A lower bound worked in full for NaNH with Na–N–H at 165°, (3e, 3o)

The model geometry is Cs, with these bond lengths in Å: Na–N 2.15; N–H 1.04. Angle: H–N–Na 122°. From there the angle Na–N–H is set to 165°. H is the Coulomb Hamiltonian of 3 electrons in the 3 natural orbitals of a ²A′ CASSCF/cc-pVDZ solution, with 8 inner orbitals (7 a′, 1 a″) kept full.

Orbitals (Cs labels; outer means beyond the valence shells):
1 (a″): N 2pπ
2 (a′): N 2p
3 (a″): partly outer N p

With E_pq = Σ_σ a†_pσ a_qσ, and leaving out the constant energy of the nuclei and inner orbitals, H = Σ h_pq E_pq + ½ Σ (pq|rs)(E_pq E_rs − δ_qr E_ps). The integrals below, rounded to whole millihartrees (mEh), define this finite model, whose lower bounds say nothing about the continuum. Those not related to them by permutation symmetry are zero.
h₁₁ = −1311, h₂₂ = −1381, h₃₃ = −612, h₁₃ = 343
(11|11) = 549, (22|22) = 627, (33|33) = 405, (11|22) = 529, (11|33) = 452, (22|33) = 442
(12|12) = 28, (13|13) = 129, (23|23) = 13
(11|13) = −172, (12|23) = −12, (13|22) = −173, (13|33) = −139

Enclose its lowest doublet energy E by a trial state and a certificate short enough to check.

Energy bounds are rounded outwards (lower ones down, upper ones up), and floors on eigenvalues and the certificate's constant are rounded down. Gaps come from the printed energies.

The determinant Φ with occupations |210⟩ has E₀ = 2h₁₁ + h₂₂ + (11|11) + 2(11|22) − (12|12) = −2424. These orthogonal functions have its spin:
E₃₁²Φ/2, with coupling to Φ (13|13) = 129, lies −2h₁₁ + 2h₃₃ − (11|11) + (33|33) − 2(11|22) + 2(22|33) + (12|12) − (23|23) = 1095 above it
E₃₂E₂₁Φ, with squared norm 2 and coupling to Φ h₁₃ + (11|13) + (12|23) + (13|22) = −14
On Φ and these, H − E₀ has the lower triangle [0; 129, 1095; −14, 55, 955]. The coefficients 1, −0.12, 0.02 give E ≤ −2424 − 15.634/1.0152 ≤ −2439.39. Full CI, which is numerically exact, gives E ≤ −2439.583, so the correlation energy E₀ − E is 15.583 mEh.

On 3 electrons, H is a sum over pairs of K = (h + h′)/2 + v, where h and h′ act on the pair's two electrons and v is their repulsion. A doublet has on average 1.5 singlet and 1.5 triplet pairs. Each costs at least K's lowest eigenvalue for its spin (the D condition). The normalized pair 11 has 2×(−1311)/2 + 549 = −762.0, and 12 has (−1311 − 1381)/2 + 529 ± 28. Here are K's blocks, as rounded lower triangles, each with a floor on its eigenvalues that was proved by exact elimination.
Singlet 11, 13, 22, 33: [−762.0; −0.7, −380.5; 28.0, −17.0, −754.0; 129.0, 46.0, 13.0, −207.0] ≥ −803.0
Singlet 12, 23: [−789.0; −13.5, −541.5] ≥ −789.8
Triplet 12, 23: [−845.0; −10.5, −567.5] ≥ −845.4
Triplet 13: −638.5
So E ≥ −1.5×803.0 − 1.5×845.4 = −2472.6, a gap of 212% of the correlation energy.

Holes give the Q condition. The full shell has the Fock elements F₁₁ = −1311 + 549 + 2×529 − 28 + 2×452 − 129 = 1043, F₂₂ = −1381 + 627 + 2×529 − 28 + 2×442 − 13 = 1147, F₃₃ = −612 + 405 + 2×452 − 129 + 2×442 − 13 = 1439 and F₁₃ = −302, and the energy tr(h + F) = 325. Its 3 holes have −F for h and the same repulsion, and form 1.5 singlet and 1.5 triplet pairs.
Singlet 11, 13, 22, 33: [−494.0; −29.7, −660.0; 28.0, −17.0, −520.0; 129.0, 17.0, 13.0, −1034.0] ≥ −1064.7
Singlet 12, 23: [−538.0; −34.0, −838.0] ≥ −841.9
Triplet 12, 23: [−594.0; 10.0, −864.0] ≥ −864.4
Triplet 13: −918.0
So E ≥ 325 − 1.5×1064.7 − 1.5×918.0 ≥ −2649.1, a gap of 1345%.

Subtracting squares first does better. Let γ_pq = ⟨E_pq⟩ and Γ_pq,rs = Σ_στ ⟨a†_pσ a†_qτ a_sτ a_rσ⟩ = Γ_qp,sr = Γ_rs,pq in a real state, so that ⟨H⟩ = Σ h_pq γ_pq + ½ Σ (pr|qs) Γ_pq,rs. ‖B‖² is ⟨B†B⟩ summed over any spin components, P†_pq = a†_p↑a†_q↓ + a†_q↑a†_p↓ (one term if p = q), and σ_pq = a†_p σ a_q with Pauli's matrices.
s₁ = ‖σ₁₃ − 0.12σ₃₁ + 0.04σ₂₂‖² = 0.0432γ₁₁ + 0.0048γ₂₂ + 3γ₃₃ − 2.0288Γ₁₃,₁₃ − 1.0144Γ₁₃,₃₁ − 0.0048Γ₂₂,₂₂ + 0.72Γ₁₁,₃₃ − 0.1408Γ₁₂,₂₃ − 0.0704Γ₁₂,₃₂
s₂ = ‖P†₂₂ + 0.28P†₁₁ − 0.22P†₁₃ + 0.03P†₃₃‖² = 1.1761 − 0.1268γ₁₁ − γ₂₂ − 0.0493γ₃₃ + 0.1364γ₁₃ + 0.0392Γ₁₁,₁₁ + 0.0484Γ₁₃,₁₃ + 0.0484Γ₁₃,₃₁ + 0.5Γ₂₂,₂₂ + 0.00045Γ₃₃,₃₃ − 0.1232Γ₁₁,₁₃ + 0.28Γ₁₁,₂₂ + 0.0084Γ₁₁,₃₃ − 0.44Γ₁₃,₂₂ − 0.0132Γ₁₃,₃₃ + 0.03Γ₂₂,₃₃
s₃ = ‖P†₁₂‖² = 2 − γ₁₁ − γ₂₂ + Γ₁₂,₁₂ + Γ₁₂,₂₁
s₄ = ‖P†₁₁ − 0.64P†₁₃ − 0.42P†₂₂ + 0.12P†₃₃‖² = 2.01 − 1.4096γ₁₁ − 0.1764γ₂₂ − 0.424γ₃₃ + 1.4336γ₁₃ + 0.5Γ₁₁,₁₁ + 0.4096Γ₁₃,₁₃ + 0.4096Γ₁₃,₃₁ + 0.0882Γ₂₂,₂₂ + 0.0072Γ₃₃,₃₃ − 1.28Γ₁₁,₁₃ − 0.42Γ₁₁,₂₂ + 0.12Γ₁₁,₃₃ + 0.5376Γ₁₃,₂₂ − 0.1536Γ₁₃,₃₃ − 0.0504Γ₂₂,₃₃

In ⟨H⟩ − 174.4s₁ − 101.2s₂ − 14.9s₃ − 3s₄, these coefficients change:
constant: −1.1761×101.2 − 2×14.9 − 2.01×3 ≥ −154.86
γ₁₁: −1311 − 0.0432×174.4 + 0.1268×101.2 + 14.9 + 1.4096×3 ≈ −1286.57
γ₂₂: −1381 − 0.0048×174.4 + 101.2 + 14.9 + 0.1764×3 ≈ −1265.21
γ₃₃: −612 − 3×174.4 + 0.0493×101.2 + 0.424×3 ≈ −1128.94
γ₁₃: 686 − 0.1364×101.2 − 1.4336×3 ≈ 667.9
Γ₁₁,₁₁: 274.5 − 0.0392×101.2 − 0.5×3 ≈ 269.03
Γ₁₂,₁₂: 529 − 14.9 = 514.1
Γ₁₂,₂₁: 28 − 14.9 = 13.1
Γ₁₃,₁₃: 452 + 2.0288×174.4 − 0.0484×101.2 − 0.4096×3 ≈ 799.7
Γ₁₃,₃₁: 129 + 1.0144×174.4 − 0.0484×101.2 − 0.4096×3 ≈ 299.78
Γ₂₂,₂₂: 313.5 + 0.0048×174.4 − 0.5×101.2 − 0.0882×3 ≈ 263.47
Γ₃₃,₃₃: 202.5 − 0.00045×101.2 − 0.0072×3 ≈ 202.43
Γ₁₁,₁₃: −344 + 0.1232×101.2 + 1.28×3 ≈ −327.69
Γ₁₁,₂₂: 28 − 0.28×101.2 + 0.42×3 ≈ 0.92
Γ₁₁,₃₃: 129 − 0.72×174.4 − 0.0084×101.2 − 0.12×3 ≈ 2.22
Γ₁₂,₂₃: −24 + 0.1408×174.4 ≈ 0.56
Γ₁₂,₃₂: −346 + 0.0704×174.4 ≈ −333.72
Γ₁₃,₂₂: −24 + 0.44×101.2 − 0.5376×3 ≈ 18.92
Γ₁₃,₃₃: −278 + 0.0132×101.2 + 0.1536×3 ≈ −276.2
Γ₂₂,₃₃: 13 − 0.03×101.2 + 0.0504×3 ≈ 10.12
Sharing each, unrounded, among its equal moments gives new integrals, and a new K.
Singlet 11, 13, 22, 33: [−748.51; 4.42, −108.28; 0.92, 13.38, −738.26; 2.22, 40.83, 10.12, −724.07] ≥ −748.72
Singlet 12, 23: [−748.69; 0.39, −742.07] ≥ −748.72
Triplet 12, 23: [−774.89; 0.17, −768.07] ≥ −774.90
Triplet 13: at least −707.85
So E ≥ −154.86 − 1.5×748.72 − 1.5×774.90 = −2440.29, a gap of 4.5%, and with the short trial state −2440.29 ≤ E ≤ −2439.39.

What each square buys, with the weights optimized afresh each time:
square | E ≥ with those up to it | E ≥ with all but it
s₁ | −2460.6 | −2454.1
s₂ | −2451.9 | −2460.6
s₃ | −2440.7 | −2451.9
s₄ | −2440.3 | −2440.7

A semidefinite program over all squares of aa, a†a† and a†a (DQG) certifies −2439.887 (a gap of 2.0%, in 0.02 s). Adding T1 and T2′, the sums of two squares of cubic operators whose three-electron terms cancel, gives −2439.584 (exact but for rounding).